Diffusion coefficient of an exclusion process with longer or concerted jumps

Each site of an infinite chain is empty (0) or holds a particle (1). Strings of adjacent sites change at these rates:
0100 ⇌ 0010: 4 both ways
0101 ⇌ 0011: 1 both ways
1100 ⇌ 1010: 1 both ways
1101 ⇌ 1011: 4 both ways
1000 ⇌ 0001: 1 both ways
1110 ⇌ 0111: 1/2 both ways
In equilibrium the sites are independent, and 0, 1 have probabilities 3/4, 1/4. Particles are conserved, so there is no gap: if nothing else is conserved, hydrodynamics predicts that a wave of small wave number k relaxes at the rate Dk². Bound the Green–Kubo coefficient D.

Bounds are rounded outwards (lower ones down, upper ones up). Percentages come from the printed bounds, and the one after “at least” is rounded down.

The density is 1/4, and the particle number's variance per site is χ = 3/16. By the Varadhan–Spohn formula, Dχ is the infimum of ΣPc(d + δG)². The sum is over the forward moves, of probability P, rate c and particle displacement d, and δG is the change in any weighted count G of local patterns. G = 0 gives Dχ ≤ (27/256)(4) + (9/256) + (9/256) + (3/256)(4) + (27/256)(9) + (3/256)(1/2)(9) = 789/512, so D ≤ 263/32.

Upper bounds. Let N count a pattern, with * for any site. Scaling one count optimally removes b²/A, where b = ΣPc·d·δG and A = ΣPc·δG². For G = N(1*11) − N(11*1), the flux Pc, in units of 1/2097152, splits by (d, δG) as (1, −1): 60480, (1, 0): 878208, (1, 1): 157248, (1, 2): 34560, (3, −2): 729, (3, −1): 21276, (3, 0): 189462, (3, 1): 21276, (3, 2): 729. The distinct gains from a pattern of up to 4 sites that contains no 0, alone or less its mirror image:
G | b | A | D ≤
N(1*11) | 81/2048 | 0.08885 | 8.125
N(1*11) − N(11*1) | 81/1024 | 0.1928 | 8.046

Lower bounds. Take other reversible rates a, of either sign, on the same moves, such that forward minus backward rates in a window equal h(window less its last site) − h(window less its first). Then ΣPa·δG = 0 for every G, and Cauchy–Schwarz gives Dχ ≥ (ΣPad)²/Σ(Pa²/c).
With each rule padded to 4 sites, take a = 5 for 0100→0010, 2 for 0101→0011, 2 for 1100→1010, −1 for 1101→1011, 4 for 1000→0001, 2 for 1110→0111. Then h = 4[**1] + 9[*1*] − 7[*11] + 4[1**] − [1*1] − 7[11*] + 6[111], where brackets test a pattern. So Dχ ≥ (255/128)²/(1395/512), and D ≥ 7.768.
With each rule padded to 6 sites, take a = 12 for 001000→000100, 10 for 001001→000101, 10 for 101000→100100, 8 for 101001→100101, 4 for 001010→000110, 6 for 001011→000111, 3 for 101010→100110, 5 for 101011→100111, 4 for 011000→010100, 3 for 011001→010101, 6 for 111000→110100, 5 for 111001→110101, 1 for 011010→010110, 4 for 011011→010111, 4 for 111010→110110, 7 for 111011→110111, 9 for 010000→000010, 10 for 010001→000011, 10 for 110000→100010, 11 for 110001→100011, 5 for 011100→001110, 4 for 011101→001111, 4 for 111100→101110, 3 for 111101→101111. Then h = 9[***1*] + [***11] + 21[**1**] − 2[**1*1] − 16[**11*] + 3[**111] + 9[*1***] + 2[*1**1] − 3[*1*1*] − 5[*1*11] − 16[*11**] + 17[*111*] − [1***1] + 2[1**1*] − 2[1*1**] + 2[1*1*1] + [11***] − 5[11*1*] + 3[111**]. So Dχ ≥ (1191/256)²/(14.636), and D ≥ 7.887.

Optimizing over all patterns, or all such rates, within a window:
sites | independent choices of a | D ≥ | D ≤ | seconds
2 | – | – | 8.219 | <0.01
3 | – | – | 8.219 | <0.01
4 | 4 | 7.778 | 8.046 | 0.01
5 | – | – | 8.031 | 0.03
6 | 8 | 7.895 | 8.021 | 0.1
7 | – | – | 8.017 | 0.7
8 | 22 | 7.966 | 8.016 | 2
10 | 78 | 7.997 | – | 2

So 7.997 ≤ D ≤ 8.016, a width of 0.24% of the upper bound. The uncorrelated estimate G = 0 is too high by at least 2.5%. With the same rates at other densities (a on 8 sites, G on 7):
density | bound from G = 0 | D ≥ | D ≤
1/28 | 12.17 | 12.15 | 12.17
1/10 | 10.80 | 10.73 | 10.76
1/2 | 5.875 | 5.408 | 5.492
3/4 | 5.969 | 5.714 | 5.758